Consistent marginals for the spin-1 XY chain with rhombic anisotropy and a field along x

Each site n ∈ ℤ has a spin Sₙ of length 1 (ħ = 1), and

H = Σₙ [−SˣₙSˣₙ₊₁ − 0.5 SʸₙSʸₙ₊₁ − 0.1 [(Sˣₙ)² − (Sʸₙ)²] − 2 Sˣₙ].

Bound the ground-state energy per site, e, by requiring a cluster's density matrix to look translation invariant.

Gaps and percentages come from the printed, rounded numbers, unless stated otherwise.

On S₁S₂S₃, sharing each term equally among its copies gives

K = −(1/2) (Sˣ₁Sˣ₂ + Sˣ₂Sˣ₃) − (1/4) (Sʸ₁Sʸ₂ + Sʸ₂Sʸ₃) − (1/30) [(Sˣ₁)² − (Sʸ₁)² + (Sˣ₂)² − (Sʸ₂)² + (Sˣ₃)² − (Sʸ₃)²] − (2/3) (Sˣ₁ + Sˣ₂ + Sˣ₃),

whose translates add up to H. The lowest of the 27 levels of K is −3.063001. So e ≥ −3.06301 (bounds are verified and rounded outwards). Averaged over translations, the true state has the same reduced density matrix (marginal) on S₁S₂ and S₂S₃, and minimizing ⟨K⟩ under that condition raises the bound to −3.05931. To see what matters, each row below requires one more operator to have the same mean on all its copies in the cluster. Each was picked for its gain and simplicity, from up to 13 tried at that step.

operator | copies' means in the previous optimal density matrix | e ≥ | part of the full gain so far
(Sˣₙ)² | 0.997, 0.995, 0.997 | −3.05937 | 98%

The multipliers of these conditions add terms that cancel between translates. Rounded, they give the certificate

K′ = −0.5 Sˣ₁Sˣ₂ − 0.5 Sˣ₂Sˣ₃ − 0.25 Sʸ₁Sʸ₂ − 0.25 Sʸ₂Sʸ₃ − 0.05 [(Sˣ₁)² − (Sʸ₁)²] − 0.05 [(Sˣ₃)² − (Sʸ₃)²] − 0.65 Sˣ₁ − 0.7 Sˣ₂ − 0.65 Sˣ₃ + 1.1 (Sˣ₁)² − 2.2 (Sˣ₂)² + 1.1 (Sˣ₃)².

The lowest of the 27 levels of K′ is −3.059605. So e ≥ −3.05961. The last row's −3.05937 uses the multipliers before rounding, and the full −3.05931 uses all the conditions, in separate certificates.

On S₁…S₄, equal shares give −3.061483, and equal marginals on S₁S₂S₃ and S₂S₃S₄ give −3.058779.

operator | copies' means in the previous optimal density matrix | e ≥ | part of the full gain so far | lost if only this row is dropped (from unrounded values)
Sˣₙ(Sˣₙ₊₁)² | 0.996, 0.994, 0.996 | −3.059352 | 79% | 94%
(Sˣₙ)² − (Sʸₙ)² | 0.523, 0.497, 0.506, 0.503 | −3.058865 | 97% | 17%
SʸₙSʸₙ₊₁ | 0.032, 0.039, 0.033 | −3.058788 | 99.7% | 3%

Rounded, the multipliers of these conditions give

K″ = −0.333 Sˣ₁Sˣ₂ − 0.334 Sˣ₂Sˣ₃ − 0.333 Sˣ₃Sˣ₄ − 0.18 Sʸ₁Sʸ₂ − 0.145 Sʸ₂Sʸ₃ − 0.175 Sʸ₃Sʸ₄ − 0.006 [(Sˣ₁)² − (Sʸ₁)²] − 0.058 [(Sˣ₂)² − (Sʸ₂)²] − 0.016 [(Sˣ₃)² − (Sʸ₃)²] − 0.02 [(Sˣ₄)² − (Sʸ₄)²] − 0.5 Sˣ₁ − 0.5 Sˣ₂ − 0.5 Sˣ₃ − 0.5 Sˣ₄ + 0.834 Sˣ₁(Sˣ₂)² − 1.682 Sˣ₂(Sˣ₃)² + 0.848 Sˣ₃(Sˣ₄)².

The lowest of the 81 levels of K″ is −3.0600155. So e ≥ −3.060016. The last row's −3.058788 uses the multipliers before rounding, and the full −3.058779 uses all the conditions, in separate certificates.

Matrix-product states of bond dimension χ give e ≤ −3.058726 (χ = 2) and −3.058732 (χ = 4 to 32). The best product state found has −3.050312, so the correlation energy is about 0.008420. The table's three lower bounds impose no condition, equal means for the terms of H, and equal marginals. The gap from the third to −3.058732 is given relative to the correlation energy.

cluster | states | no condition | terms of H | marginals | gap | time
S₁S₂ | 9 | −3.070 | −3.070 | −3.070 | 134% | 0.4 s
S₁S₂S₃ | 27 | −3.06301 | −3.05931 | −3.05931 | 6.9% | 0.02 s
S₁…S₄ | 81 | −3.061483 | −3.058779 | −3.058779 | 0.56% | 0.1 s

Hence −3.058779 ≤ e ≤ −3.058732. The lower bound comes from the marginals on S₁…S₄, by a separate certificate that is not printed.

uncertified mean | optimum on 3 spins | on 4 | trial state
SˣₙSˣₙ₊₁ | 0.996 | 0.996 | 0.996
SʸₙSʸₙ₊₁ | 0.037 | 0.034 | 0.034
(Sˣₙ)² − (Sʸₙ)² | 0.500 | 0.501 | 0.501
Sˣₙ | 0.997 | 0.998 | 0.998
(Sˣₙ)² | 0.997 | 0.998 | 0.998

The optimum has entropy under 0.01 bits on S₁S₂S₃ but 0.03 on S₁S₂, a drop that no translation-invariant state can have. On S₁…S₄ the drop is 0.024 bits.

With coefficient g on O = Sˣₙ, equal marginals within S₁…S₄ and freshly optimized trial states with χ ≤ 16 give:

g | e ≥ | e ≤ | product state | gap | ⟨O⟩ at the optimum | in the trial state
−0.5 | −1.56504 | −1.56481 | −1.55050 | 1.6% | 0.993 | 0.993
−1 | −2.06213 | −2.06200 | −2.05042 | 1.1% | 0.995 | 0.995
−2 | −3.058779 | −3.058732 | −3.050312 | 0.56% | 0.998 | 0.998
−3 | −4.056894 | −4.056871 | −4.050250 | 0.35% | 0.999 | 0.999
−4 | −5.055680 | −5.055666 | −5.050208 | 0.26% | 0.999 | 0.999